Which excitation classes a density-matrix bound needs: singlet SbH₂⁺, (6e, 6o)

The model geometry, chosen for the singlet, is C2v, with these bond lengths in Å: each Sb–H 1.72. Angle: H1–Sb–H2 90°. H is the Coulomb Hamiltonian of 6 electrons in the 6 natural orbitals of a ¹A₁ CASSCF/def2-TZVP (core potential on Sb) solution, with 9 inner orbitals (4 a₁, 1 a₂, 2 b₁, 2 b₂) kept full. This finite model is defined by its integrals in double precision, and its lower bounds say nothing about the continuum.

Orbitals (C2v labels; main atomic weights):
1 (a₁): σ(Sb–H); Sb 5s 50%, H 1s 36%
2 (b₂): σ(Sb–H); H 1s 53%, Sb 5p 44%
3 (a₁): on Sb; Sb 5p 51%, Sb 5s 37%
4 (b₁): Sb 5pπ
5 (b₂): σ*(Sb–H); Sb 5p 51%, H 1s 46%
6 (a₁): σ*(Sb–H); H 1s 50%, Sb 5p 35%

The determinant Φ with occupations |222000⟩ lies at −240.0993 hartree. E is H's lowest singlet eigenvalue, in millihartree (mEh) from there, and −E will be called the correlation energy. If operators are sorted by whether each index is filled or empty in Φ, which classes tighten the lower bound?

Energy bounds are rounded outwards (lower ones down, upper ones up). The gaps and percentages that follow come from the printed numbers.

⟨H⟩ is linear in the one- and two-electron density matrices (the moments), so its minimum under conditions that every state obeys is a lower bound, here certified in interval arithmetic. The minimizing moments are called the optimum. With annihilators a, occupations n = a†a and their total N, ⟨B†B⟩ ≥ 0 for any linear combination B of monomials aa (D), a†a† (Q) or a†a (G). For aaa (T1) or a†aa (T2), the three-electron terms cancel in ⟨B†B + BB†⟩ ≥ 0. The moments are spin-invariant, and obey the sum rules ⟨X(N − 6)⟩ = ⟨XS_z⟩ = 0 for X = 1 or a†a.

Full CI (56 ¹A₁ functions) gives a state Ψ with the leading weights |222000⟩ 0.937, |220200⟩ 0.023, |211011⟩ 0.0078, |112011⟩ 0.0075, |202020⟩ 0.0074, |202002⟩ 0.0038 and occupations 1.980, 1.961, 1.931, 0.056, 0.040, 0.033. Ψ proves E ≤ −54.3085 and is numerically exact, so a lower bound's gap to that is its own slack. DQG gives E ≥ −57.50 in 0.03 s, a gap of 3.1915 mEh, or 5.9% of the correlation energy.

Write o for an annihilator on the filled orbitals 1, 2 and 3, and v for one on the empty 4, 5 and 6. The column Φ has ⟨B†B⟩, or ⟨B†B + BB†⟩, in Φ for a monomial B on distinct spin orbitals. Moments are uncertified. Barring one class of monomials from the B of DQG gives:
class | monomials | Φ | E ≥ without it | factor on the gap
oo (D) | C(6,2) = 15 | 1 | −59.25 | ×1.55
ov (D) | 6×6 = 36 | 0 | −57.76 | ×1.08
vv (D) | C(6,2) = 15 | 0 | −59.53 | ×1.64
o†o† (Q) | C(6,2) = 15 | 0 | −63.30 | ×2.82
o†v† (Q) | 6×6 = 36 | 0 | −59.12 | ×1.51
v†v† (Q) | C(6,2) = 15 | 1 | −63.01 | ×2.73
o†o (G) | 6×6 = 36 | 0 | −65.39 | ×3.47
o†v (G) | 6×6 = 36 | 0 | −65.35 | ×3.46
v†o (G) | 6×6 = 36 | 1 | −61.89 | ×2.38
v†v (G) | 6×6 = 36 | 0 | −61.41 | ×2.23

Without vv, the optimum violates D, for example on orbitals 3 [on Sb], 4 [Sb 5pπ] and 5 [σ*(Sb–H)]. Take B₁ = a₃↓a₃↑, B₂ = a₄↓a₄↑ and B₃ = a₅↓a₅↑.
rounded mean of | Ψ | optimum
B₁†B₁ = n₃↑n₃↓ | 0.959 | 0.955
B₂†B₂ = n₄↑n₄↓ | 0.028 | 0.030
B₃†B₃ = n₅↑n₅↓ | 0.012 | 0.010
B₁†B₂ = a†₃↑a†₃↓a₄↓a₄↑ | −0.152 | −0.169
B₁†B₃ = a†₃↑a†₃↓a₅↓a₅↑ | −0.054 | −0.072
B₂†B₃ = a†₄↑a†₄↓a₅↓a₅↑ | 0.008 | −0.021
For B = B₁ + 3B₂ + 3B₃, the last column gives ⟨B†B⟩ = 0.955 + 9×0.030 + 9×0.010 − 6×0.169 − 6×0.072 − 18×0.021 = −0.509, against 0.227 in Ψ.

Without o†o†, the optimum violates Q, for example on orbitals 2 [σ(Sb–H)], 3 [on Sb] and 5 [σ*(Sb–H)]. Take B₁ = a†₅↑a†₅↓, B₂ = a†₃↑a†₃↓ and B₃ = a†₂↑a†₂↓.
rounded mean of | Ψ | optimum
B₁†B₁ = (1−n₅↑)(1−n₅↓) = 1 − n₅↑ − n₅↓ + n₅↑n₅↓ | 0.972 | 0.972
B₂†B₂ = (1−n₃↑)(1−n₃↓) = 1 − n₃↑ − n₃↓ + n₃↑n₃↓ | 0.028 | 0.032
B₃†B₃ = (1−n₂↑)(1−n₂↓) = 1 − n₂↑ − n₂↓ + n₂↑n₂↓ | 0.012 | 0.012
B₁†B₂ = a₅↓a₅↑a†₃↑a†₃↓ = a†₃↑a†₃↓a₅↓a₅↑ | −0.054 | −0.092
B₁†B₃ = a₅↓a₅↑a†₂↑a†₂↓ = a†₂↑a†₂↓a₅↓a₅↑ | −0.087 | −0.097
B₂†B₃ = a₃↓a₃↑a†₂↑a†₂↓ = a†₂↑a†₂↓a₃↓a₃↑ | 0.007 | −0.007
For B = B₁ + 3B₂ + 5B₃, the last column gives ⟨B†B⟩ = 0.972 + 9×0.032 + 25×0.012 − 6×0.092 − 10×0.097 − 30×0.007 = −0.172, against 0.540 in Ψ.

Without o†o, the optimum violates G, for example on orbitals 1 [σ(Sb–H)] and 3 [on Sb]. Take B₁ = a†₃↑a₃↓ and B₂ = a†₁↑a₃↓.
rounded mean of | Ψ | optimum
B₁†B₁ = (1−n₃↑)n₃↓ = n₃↓ − n₃↑n₃↓ | 0.007 | 0.003
B₂†B₂ = (1−n₁↑)n₃↓ = n₃↓ − n₁↑n₃↓ | 0.007 | 0.001
B₁†B₂ = −n₃↓a†₁↑a₃↑ | 0.005 | 0.008
In the last column the cross term's size exceeds the Cauchy–Schwarz limit √(0.003×0.001) = 0.002. For B = B₁ − B₂, ⟨B†B⟩ = 0.003 + 0.001 − 2×0.008 = −0.012, against 0.004 in Ψ.

Now add one three-index class to DQG. An eigenvalue is the least value of a condition's mean square over B with coefficients of norm 1, here at the DQG optimum (– if above −10⁻⁵).
class | monomials | Φ | eigenvalue | E ≥ | gap closed
ooo (T1) | C(6,3) = 20 | 1 | – | −57.50 | 0%
oov (T1) | C(6,2)×6 = 90 | 0 | −0.0030 | −56.66 | 26%
ovv (T1) | 6×C(6,2) = 90 | 0 | −0.0022 | −56.85 | 20%
vvv (T1) | C(6,3) = 20 | 1 | – | −57.50 | 0%
o†oo (T2) | 6×C(6,2) = 90 | 0 | −0.0016 | −57.31 | 6.0%
o†ov (T2) | 6×6×6 = 216 | 0 | −0.0024 | −57.01 | 15%
o†vv (T2) | 6×C(6,2) = 90 | 1 | – | −57.50 | 0%
v†oo (T2) | 6×C(6,2) = 90 | 1 | – | −57.50 | 0%
v†ov (T2) | 6×6×6 = 216 | 0 | −0.0030 | −56.73 | 24%
v†vv (T2) | 6×C(6,2) = 90 | 0 | −0.0013 | −57.42 | 2.5%

Within oov, the DQG optimum violates T1, for example on orbitals 1, 2 [σ(Sb–H)], 3 [on Sb] and 5, 6 [σ*(Sb–H)]. Take B₁ = a₅↓a₃↑a₁↑ and B₂ = a₆↓a₂↑a₁↑ (braces are anticommutators).
rounded mean of | Ψ | DQG
{B₁†, B₁} = n₁↑n₃↑n₅↓ + (1−n₁↑)(1−n₃↑)(1−n₅↓) = 1 − n₁↑ − n₃↑ − n₅↓ + n₁↑n₃↑ + n₁↑n₅↓ + n₃↑n₅↓ | 0.0116 | 0.0084
{B₂†, B₂} = n₁↑n₂↑n₆↓ + (1−n₁↑)(1−n₂↑)(1−n₆↓) | 0.0036 | 0.0011
{B₁†, B₂} = [n₁↑ + (1−n₁↑)]a†₃↑a†₅↓a₆↓a₂↑ = a†₃↑a†₅↓a₆↓a₂↑ | −0.0064 | −0.0056
In the last column the cross term's size exceeds the Cauchy–Schwarz limit √(0.0084×0.0011) = 0.0030. For B = B₁ + 2B₂, ⟨B†B + BB†⟩ = 0.0084 + 4×0.0011 − 4×0.0056 = −0.0096, against 0.0004 in Ψ. Alone, this 2×2 block gives E ≥ −57.27, closing 7.2% of the gap.

Two classes in the same B also bring their cross terms. The best six of the 21 pairs within T1 or T2:
pair | their separate shares | E ≥ | gap closed
o†ov with v†ov | 15% and 24% | −55.787 | 54%
ovv with ooo | 20% and 0% | −55.846 | 52%
oov with ovv | 26% and 20% | −55.967 | 48%
oov with vvv | 26% and 0% | −56.031 | 46%
o†vv with v†ov | 0% and 24% | −56.092 | 44%
o†ov with v†oo | 15% and 0% | −56.192 | 41%

Across o†ov and v†ov, the DQG optimum violates T2, for example on orbitals 1 [σ(Sb–H)], 3 [on Sb] and 5, 6 [σ*(Sb–H)]. Take B₁ = a†₅↓a₅↑a₁↑, B₂ = a†₃↓a₆↑a₁↑ and B₃ = a†₁↓a₆↑a₁↑.
rounded mean of | Ψ | DQG
{B₁†, B₁} = n₁↑n₅↑(1−n₅↓) + (1−n₁↑)(1−n₅↑)n₅↓ = n₅↓ + n₁↑n₅↑ − n₁↑n₅↓ − n₅↑n₅↓ | 0.00759 | 0.00634
{B₂†, B₂} = n₁↑(1−n₃↓)n₆↑ + (1−n₁↑)n₃↓(1−n₆↑) | 0.00631 | 0.00491
{B₃†, B₃} = n₁↑(1−n₁↓)n₆↑ + (1−n₁↑)n₁↓(1−n₆↑) | 0.00685 | 0.00411
{B₁†, B₂} = −[n₁↑ + (1−n₁↑)]a†₃↓a†₅↑a₆↑a₅↓ = −a†₃↓a†₅↑a₆↑a₅↓ | −0.00014 | −0.00110
{B₁†, B₃} = −[n₁↑ + (1−n₁↑)]a†₁↓a†₅↑a₆↑a₅↓ = −a†₁↓a†₅↑a₆↑a₅↓ | −0.00003 | 0.00116
{B₂†, B₃} = −[n₁↑n₆↑ − (1−n₁↑)(1−n₆↑)]a†₁↓a₃↓ = (1 − n₁↑ − n₆↑)a†₁↓a₃↓ | 0.00327 | 0.00458
For B = B₁ + 2B₂ − 2B₃, the last column gives ⟨B†B + BB†⟩ = 0.00634 + 4×0.00491 + 4×0.00411 − 4×0.00110 − 4×0.00116 − 8×0.00458 = −0.00326, against 0.03363 in Ψ. Alone, this 3×3 block gains next to nothing.

Across ovv and ooo, the DQG optimum violates T1, for example on orbitals 2 [σ(Sb–H)], 3 [on Sb] and 5, 6 [σ*(Sb–H)]. Take B₁ = a₃↓a₃↑a₂↑, B₂ = a₆↓a₆↑a₂↑ and B₃ = a₅↓a₅↑a₂↑.
rounded mean of | Ψ | DQG
{B₁†, B₁} = n₂↑n₃↑n₃↓ + (1−n₂↑)(1−n₃↑)(1−n₃↓) = 1 − n₂↑ − n₃↑ − n₃↓ + n₂↑n₃↑ + n₂↑n₃↓ + n₃↑n₃↓ | 0.9443 | 0.9511
{B₂†, B₂} = n₂↑n₆↑n₆↓ + (1−n₂↑)(1−n₆↑)(1−n₆↓) | 0.0119 | 0.0128
{B₃†, B₃} = n₂↑n₅↑n₅↓ + (1−n₂↑)(1−n₅↑)(1−n₅↓) | 0.0082 | 0.0051
{B₁†, B₂} = [n₂↑ + (1−n₂↑)]a†₃↑a†₃↓a₆↓a₆↑ = a†₃↑a†₃↓a₆↓a₆↑ | −0.0288 | −0.0176
{B₁†, B₃} = [n₂↑ + (1−n₂↑)]a†₃↑a†₃↓a₅↓a₅↑ = a†₃↑a†₃↓a₅↓a₅↑ | −0.0537 | −0.0739
{B₂†, B₃} = [n₂↑ + (1−n₂↑)]a†₆↑a†₆↓a₅↓a₅↑ = a†₆↑a†₆↓a₅↓a₅↑ | 0.0091 | 0.0086
For B = B₁ − 4B₂ + 9B₃, the last column gives ⟨B†B + BB†⟩ = 0.9511 + 16×0.0128 + 81×0.0051 + 8×0.0176 − 18×0.0739 − 72×0.0086 = −0.2396, against 0.4075 in Ψ. Alone, this 3×3 block gives E ≥ −57.21, closing 9.1% of the gap.

From the best pair, classes are added according to the eigenvalue that they expose at the last optimum.
added | eigenvalue | spin-adapted operators | E ≥ | gap over −E | DQG gap closed | seconds
o†ov, v†ov | −0.0041 | 162 | −55.787 | 2.7% | 54% | 0.08
o†vv | −0.0028 | 198 | −55.266 | 1.8% | 70% | 0.1
o†oo | −0.0015 | 234 | −54.5034 | 0.36% | 94% | 0.1
v†oo | −0.00010 | 270 | −54.4348 | 0.23% | 96% | 0.2
v†vv | −0.00011 | 306 | −54.3272 | 0.034% | 99.4% | 0.2
ooo, oov, ovv, vvv | not calculated | 396 | −54.3271 | 0.034% | 99.4% | 0.2

With 41% of the operators, o†ov and v†ov bring 54% of what all of T1 and T2 bring.